Quantum Max Cut on a graph with 7 vertices and 13 edges

On 7 qubits, hᵢⱼ = (1 − SWAPᵢⱼ)/2 projects on a singlet. Bound the top eigenvalue λ of Σ hᵢⱼ over the 13 edges 1–2, 1–4, 2–3, 2–4, 2–5, 2–7, 3–4, 3–6, 4–5, 4–6, 4–7, 5–6, 6–7.

Bounds are rounded outwards (lower ones down, upper ones up). Percentages come from the printed bounds, and the share of λ that the matching achieves is rounded down.

Any state's score bounds λ from below. A maximum cut, {1,3,5,7} | {2,4,6}, misses 2–4, 4–6, and scores 11/2 as a product state. Singlets on the matching 2–7, 3–6, 4–5 leave 1/4 on the other edges, and score 3 + 10/4 = 5.5.

From above, a star of d edges has Σh ≤ (d+1)/2, so the positive parts of 2⟨h⟩ − 1 form a fractional matching. Its dual, yᵢ + yⱼ ≥ 1 with y = 1 on {2,4,6} (0 elsewhere), gives λ ≤ (13 + 3)/2 = 8.

Squares of Hermitian operators are nonnegative, and expand by h² = h and {hᵢⱼ, hᵢₖ} = (hᵢⱼ + hᵢₖ − hⱼₖ)/2.
  (5 − 2(h₁₂ + h₂₃ + h₂₄ + h₂₅ + h₂₇))² = 25 − 8(h₁₂ + h₂₃ + h₂₄ + h₂₅ + h₂₇) − 2(h₁₃ + h₁₄ + h₁₅ + h₁₇ + h₃₄ + h₃₅ + h₃₇ + h₄₅ + h₄₇ + h₅₇), weight 113
  (9 − 5h₁₄ − 3(h₃₄ + h₄₅ + h₄₇) − h₄₆)² = 81 − 40h₁₄ − 27(h₃₄ + h₄₅ + h₄₇) − 10h₄₆ − 7.5(h₁₃ + h₁₅ + h₁₇) − 2.5h₁₆ − 4.5(h₃₅ + h₃₇ + h₅₇) − 1.5(h₃₆ + h₅₆ + h₆₇), weight 17
  (10 − 5(h₃₆ + h₅₆ + h₆₇) − 4h₄₆)² = 100 − 40(h₃₆ + h₅₆ + h₆₇) − 34h₄₆ − 10(h₃₄ + h₄₅ + h₄₇) − 12.5(h₃₅ + h₃₇ + h₅₇), weight 22
The weighted sum is ≥ 0, with constant 113×25 + 17×81 + 22×100 = 6402. Dropping non-edges, each coefficient of −h should reach 905:
  1–2: 113×8 = 904, short by 1
  1–4: 113×2 + 17×40 = 906
  2–3, 2–5, 2–7: 113×8 = 904, short by 1 each
  2–4: 113×8 = 904, short by 1
  3–4, 4–5, 4–7: 113×2 + 17×27 + 22×10 = 905
  3–6, 5–6, 6–7: 17×1.5 + 22×40 = 905.5
  4–6: 17×10 + 22×34 = 918
Since h ≤ 1, λ ≤ (6402 + 5)/905 < 7.0796.

Diagonalization certifies 6.97299 ≤ λ ≤ 6.97300. Measured from the lower end, the stars are 15% off and these squares 1.5%. At level k of a hierarchy, a semidefinite program finds the best sum of squares of degree-k polynomials in Paulis or swaps:
  Pauli level 1 (11 moments): λ ≤ 10.0001, 43% off
  swap level 1 (42 moments): λ ≤ 6.97300, <0.001% off
  Pauli level 2 (42 moments): λ ≤ 6.97300, <0.001% off
  swap level 2 (67 moments, 0.3 s): λ ≤ 6.97300, <0.001% off

Total spin 7/2 scores 0. For each lower total spin S, the top eigenvalue, and its bound from swap level 1 with ⟨hS²⟩ = S(S+1)⟨h⟩ imposed:
  S = 5/2, irrep [6,1], dimension 7 − 1 = 6: 3.5; bound 3.501
  S = 3/2, irrep [5,2], dimension 21 − 7 = 14: x/2 ≈ 5.757, where x³ − 28x² + 256x − 762 = 0; bound 5.758
  S = 1/2, irrep [4,3], dimension 35 − 21 = 14: x/2 ≈ 6.973, where x³ − 33x² + 355x − 1245 = 0; bound 6.973
Only S = 1/2 has a bound reaching λ.

By the printed squares alone, the matching achieves 5.5/7.0796 ≥ 77.6% of λ.